Handy–Bessis bounds for a superconducting island with Josephson energy −20 cos φ + 2 cos 2φ − cos 4φ

A superconducting island has H = 4n² + V in units of its charging energy e²/2C, with V = −20 cos φ + 2 cos 2φ − cos 4φ. The phase φ has period 2π, and n = −i d/dφ counts Cooper pairs, with no cut-off. V has a local minimum of −19.0 at φ = 0; a local maximum of 21.0 at φ = π. Bound the lowest level, E₀.

Bounds, including derived ones, are rounded outwards (lower ones down, upper ones up). Widths come from the printed numbers.

The lowest state has no node, so cₜ = ∫ψ cos tφ dφ are the moments of a positive measure. For a test function h, (H − E)h = R with
  R = −4h″ + (−20 cos φ + 2 cos 2φ − cos 4φ − E)h.
At E = E₀, ∫Rψ dφ = 0. Taking h = cos tφ gives
  −0.5cₜ₊₄ + cₜ₊₂ − 10cₜ₊₁ + [4t² − E]cₜ − 10cₜ₋₁ + cₜ₋₂ − 0.5cₜ₋₄ = 0
With c₀ = 1, in terms of E, c₁, c₂ and c₃,
  c₄ = −E − 20c₁ + 2c₂
  c₅ = −20 + 10c₁ − 2Ec₁ − 20c₂ + c₃
  c₆ = 2 − 2E − 60c₁ + 35c₂ − 2Ec₂ − 20c₃
  c₇ = −40 + 20E + 421c₁ − 4Ec₁ − 100c₂ + 74c₃ − 2Ec₃
  c₈ = 403 − 132E + 2E² − 2880c₁ + 80Ec₁ + 728c₂ − 8Ec₂ − 80c₃

Their Toeplitz matrix must be positive. Where that fails, some h has R > 0, which the integral above forbids at E₀. At E = −15,
  h = 2.7 + 2 cos φ + cos 2φ
  h″ = −2 cos φ − 4 cos 2φ
  R = 21.5 − 24 cos φ + 15.9 cos 2φ − 9 cos 3φ − 1.7 cos 4φ − cos 5φ − 0.5 cos 6φ
R is positive, with minimum 1.2 at φ = 0. As h > 0 too, the local energy E + R/h exceeds E, and E₀ > −15 (Barta).
At E = −13.05,
  h = 386 + 508 cos φ + 165 cos 2φ + 28 cos 3φ + 8 cos 4φ + 2 cos 5φ + cos 6φ
  h″ = −508 cos φ − 660 cos 2φ − 252 cos 3φ − 128 cos 4φ − 50 cos 5φ − 36 cos 6φ
  R = 118.3 − 187.6 cos φ + 130.25 cos 2φ − 100.6 cos 3φ + 96.4 cos 4φ − 89.9 cos 5φ + 62.55 cos 6φ − 22 cos 7φ − 3 cos 8φ − cos 9φ − 0.5 cos 10φ
R is positive, with minimum 2.6 at φ ≈ ±0.696. Also h > 0, so E₀ > −13.05.
At E = −10,
  h = −1 − 3 cos φ − cos 2φ
  h″ = 3 cos φ + 4 cos 2φ
  R = 19 − 15 cos φ + 2.5 cos 2φ + 8.5 cos 3φ + 1.5 cos 5φ + 0.5 cos 6φ
R is positive, with minimum 1.2 at φ ≈ ±0.832. Here h changes sign at φ ≈ ±1.57. Kept only where h < 0, so that hR < 0, the test function is a trial state of energy below E, so E₀ < −10.
At E = −13.005,
  h = −465 − 632 cos φ − 200 cos 2φ − 36 cos 3φ − 9 cos 4φ − 3 cos 5φ − cos 6φ
  h″ = 632 cos φ + 800 cos 2φ + 324 cos 3φ + 144 cos 4φ + 75 cos 5φ + 36 cos 6φ
  R = 77.175 − 95.66 cos φ + 40.5 cos 2φ + 6.82 cos 3φ − 39.045 cos 4φ + 40.985 cos 5φ − 36.005 cos 6φ + 25 cos 7φ + 3.5 cos 8φ + 1.5 cos 9φ + 0.5 cos 10φ
R is positive, with minimum 1.2 at φ ≈ ±0.369. Here h < 0, so the local energy E + R/h is below E, and E₀ < −13.005.
The table has the best bounds found as more moments are used, each with an exactly checked h. Diagonalization guides the search for E. The interval's width is relative to the first excitation energy, E₁ − E₀ ≈ 10.4.

moments up to | largest parity block | E₀ | width | seconds
harmonic 4 | 3 | [−19.1, 21.1] | 3.9 | 0.04
harmonic 6 | 4 | [−14.6, −10.9] | 0.36 | 0.03
harmonic 8 | 5 | [−13.32, −12.69] | 0.061 | 0.04
harmonic 10 | 6 | [−13.044, −13.011] | 0.0032 | 0.05
harmonic 12 | 7 | [−13.0293, −13.0268] | 2.4×10⁻⁴ | 0.07
harmonic 14 | 8 | [−13.028097, −13.028023] | 7.1×10⁻⁶ | 0.08
harmonic 16 | 9 | [−13.0280617, −13.0280583] | 3.3×10⁻⁷ | 0.09
harmonic 20 | 11 | [−13.0280601, −13.0280600] | 9.6×10⁻⁹ | 0.1

E₀ is concave in the coefficient of cos 2φ in V, with slope ⟨cos 2φ⟩. The same method gives E₀ ≥ −13.26561 at 1.5 and E₀ ≥ −12.797559 at 2.5. The chords to E₀ ≤ −13.0280600 at 2 put ⟨cos 2φ⟩ in [0.461, 0.476], and diagonalization gives 0.468.

Let E* be the lowest level for V = −10 cos φ + 2 cos 2φ − cos 4φ. With test functions h,
  R = −4h″ + (−10 cos φ + 2 cos 2φ − cos 4φ − E)h
  −0.5cₜ₊₄ + cₜ₊₂ − 5cₜ₊₁ + [4t² − E]cₜ − 5cₜ₋₁ + cₜ₋₂ − 0.5cₜ₋₄ = 0
  c₄ = −E − 10c₁ + 2c₂
  c₅ = −10 + 10c₁ − 2Ec₁ − 10c₂ + c₃
  c₆ = 2 − 2E − 30c₁ + 35c₂ − 2Ec₂ − 10c₃
At E = −5.6,
  h = 63 + 60 cos φ + 10 cos 2φ + cos 4φ
  h″ = −60 cos φ − 40 cos 2φ − 16 cos 4φ
  R = 62.3 − 44 cos φ + 38 cos 2φ − 25 cos 3φ + 16.6 cos 4φ − 35 cos 5φ − 4 cos 6φ − 0.5 cos 8φ
R is positive, with minimum 6.6 at φ ≈ ±1.21. Also h > 0, so E* > −5.6.
At E = −4.7,
  h = −58 − 70 cos φ − 10 cos 2φ − cos 4φ
  h″ = 70 cos φ + 40 cos 2φ + 16 cos 4φ
  R = 67.9 − 49 cos φ + 31 cos 2φ + 20 cos 3φ − 20.7 cos 4φ + 40 cos 5φ + 4 cos 6φ + 0.5 cos 8φ
R is positive, with minimum 5.1 at φ ≈ ±0.652. Here h changes sign at φ ≈ ±2.80, so E* < −4.7.
Moments up to harmonic 20 put E* in [−5.1624386, −5.1624385], and E* − E₀ in [7.8656214, 7.8656216].